O(3) quantum rotors on the maple-leaf lattice

Each site of the infinite maple-leaf lattice (the 3.3.3.3.6 tiling, whose bonds form disjoint hexagons, disjoint triangles and dimers) has a unit vector n with 3 components, whose squared angular momentum L² has levels l(l + 1). A site has 2 hexagon bonds, 2 triangle bonds and 1 dimer bond.
H = ½ Σ L_i² − (1/3) Σ_hexagon n_i·n_j − (1/3) Σ_triangle n_i·n_j − (2/3) Σ_dimer n_i·n_j.
Bound the ground-state energy per site, e.

Bounds are rounded outwards (lower ones down, upper ones up). Gaps come from the printed bounds.

Write the coupling as −n·γn, where the matrix γ has 1/6 on hexagon bonds, 1/6 on triangle bonds and 1/3 on dimer bonds. Then −1 ≤ γ ≤ 1, and dropping L² gives e ≥ −1. Next give each bond the share |γ_ij| of its ends' kinetic energy. Its ground state is rotation invariant, and there it is |γ_ij| times the pendulum L² − 2 cos θ, with cos θ = n_i·n_j, which is tridiagonal on the zonal harmonics C_l, since cos θ C_l = ((l + 1)C_(l+1) + l C_(l−1))/(2l + 1). Its off-diagonal entries are negative, so putting any positive numbers in place of the C_l bounds it by the least ratio of a row's value to its C_l. Successive ratios C_l/C_(l−1) = 0.279, 0.124, 0.0751, 1, 1, … give at least −0.5581. The shares add up to ½ per site, so e ≥ −0.280.

Completing a square gives L_i² ≥ div F_i − F_i² for any tangent field F_i. For a matrix B = b(γ), let F_i be the part of (Bn)_i tangent to the sphere, and s = n_i·(Bn)_i. Then L_i² ≥ 2(B_ii − s) + s² − (Bn)_i², and s² − 2s ≥ −1. What is left of H is a quadratic form in unit vectors, which its extreme eigenvalue bounds, so
e ≥ tr b − 1/2 − ½ max(b² + 2γ),
with the trace taken per site and the maximum over −1 ≤ γ ≤ 1. Closed walks, with steps u = 1/6, v = 1/6 and w = 1/3, give tr γ² = 2u² + 2v² + w² = 2/9, tr γ³ = 6uvw + 2v³ = 7/108, tr γ⁴ = 6u⁴ + 20u²v² + 8u²w² + 8uv²w + 6v⁴ + 8v²w² + w⁴ = 8/81 and tr γ⁵ = 50u³vw + 30u²v³ + 10u²vw² + 50uv³w + 20uvw³ + 10v⁵ + 10v³w² = 5/81, while tr γ = 0.
b = 1.381 − 0.724γ has tr b = 1.381 and b² + 2γ = 1.907161 + 0.000312γ + 0.524176γ² ≤ 2.4317, so e ≥ −0.335.
b = 1.452 − 0.765γ − 0.319γ² has tr b ≈ 1.38111 and b² + 2γ = 2.108304 − 0.22156γ − 0.341151γ² + 0.48807γ³ + 0.101761γ⁴ ≤ 2.1356, so e ≥ −0.187.
b = 1.449 − 0.708γ − 0.277γ² − 0.145γ³ has tr b ≈ 1.37805 and b² + 2γ = 2.099601 − 0.051784γ − 0.301482γ² − 0.027978γ³ + 0.282049γ⁴ + 0.08033γ⁵ + 0.021025γ⁶ ≤ 2.1019, so e ≥ −0.173.
The spherical model's b = √(2 − 2γ) has tr b ≥ 1.3534 by Gauss quadrature, so e ≥ −0.147, which is the spin-wave energy less 1/2, but for rounding and the error of that quadrature.

From above, independent rotors with |ψ|² = exp(κ cos θ) have ⟨cos θ⟩ = m(κ) = coth κ − 1/κ and energy ¼κm − m². At κ = 1.5, m = 0.4381 and e ≤ −0.027. Let h = 2γn. The Jastrow state |ψ|² = exp(½β Σ n·h) has, by parts, the energy (¼β − ½)⟨n·h⟩. Take β = 0.84. Given the neighbours, n·h has the mean |h|m(β|h|). As m(x)/x falls, |h| ≤ 2, and ⟨h²⟩ ≥ 8/9 by Griffiths' inequality, ⟨n·h⟩ ≥ (4/9)m(1.68) ≥ 0.2118, and e ≤ −0.061. Let |ψ|² be the distribution of the directions of Gaussian vectors, each component with covariance R = (2 + 0.25 − 2γ)^(−1/2). Their correlation ρ ≥ 0.1308, 0.1445 and 0.2095 across bonds gives ⟨n_i·n_j⟩ = (8/(3π))ρ ₂F₁(½, ½; 5/2; ρ²) ≥ 0.1112, 0.1229 and 0.1786. The kinetic energy is ⅛ of the Fisher information under rotations, which forgetting the lengths can't raise. So it is at most ¾(R_ii (R⁻¹)_ii − 1) ≤ 0.07426, and e ≤ 0.07426 − 1/3 × 0.1112 − 1/3 × 0.1229 − 1/3 × 0.1786 ≤ −0.063.

The table collects the lower bounds, by the degree of b. Gaps to −0.063 are relative to the best trial state's |e|, 0.063.
method | e ≥ | gap | seconds
single bonds | −0.280 | 344% | –
degree 1 | −0.335 | 432% | 0.008
degree 2 | −0.187 | 197% | 0.01
degree 3 | −0.173 | 175% | 0.01
degree 5 | −0.155 | 146% | 0.02
degree 8 | −0.149 | 137% | 0.08
square root | −0.147 | 133% | 0.2
So −0.147 ≤ e ≤ −0.063. Second-order perturbation theory gives −(1/9 + 1/9 + 1/2 × 4/9)/6 ≈ −0.074, which isn't excluded. Spin waves give −1 + 1.354 ≈ 0.35, above a trial state.

With N components, the coupling scaled as N(N − 1), and the better lower bound's gap relative to the size of the upper bound:
N | factor | e ≥ (bonds) | e ≥ (square root) | e ≤ | state | gap
2 | 1/3 | −0.0958 | −0.0677 | −0.0209 | Jastrow | 224%
5 | 10/3 | −0.907 | −0.391 | −0.242 | Gaussian | 62%
9 | 12 | −3.204 | −1.240 | −0.959 | Gaussian | 29%
16 | 40 | −10.57 | −3.88 | −3.36 | Gaussian | 15%
32 | 496/3 | −43.36 | −15.43 | −14.37 | Gaussian | 7.4%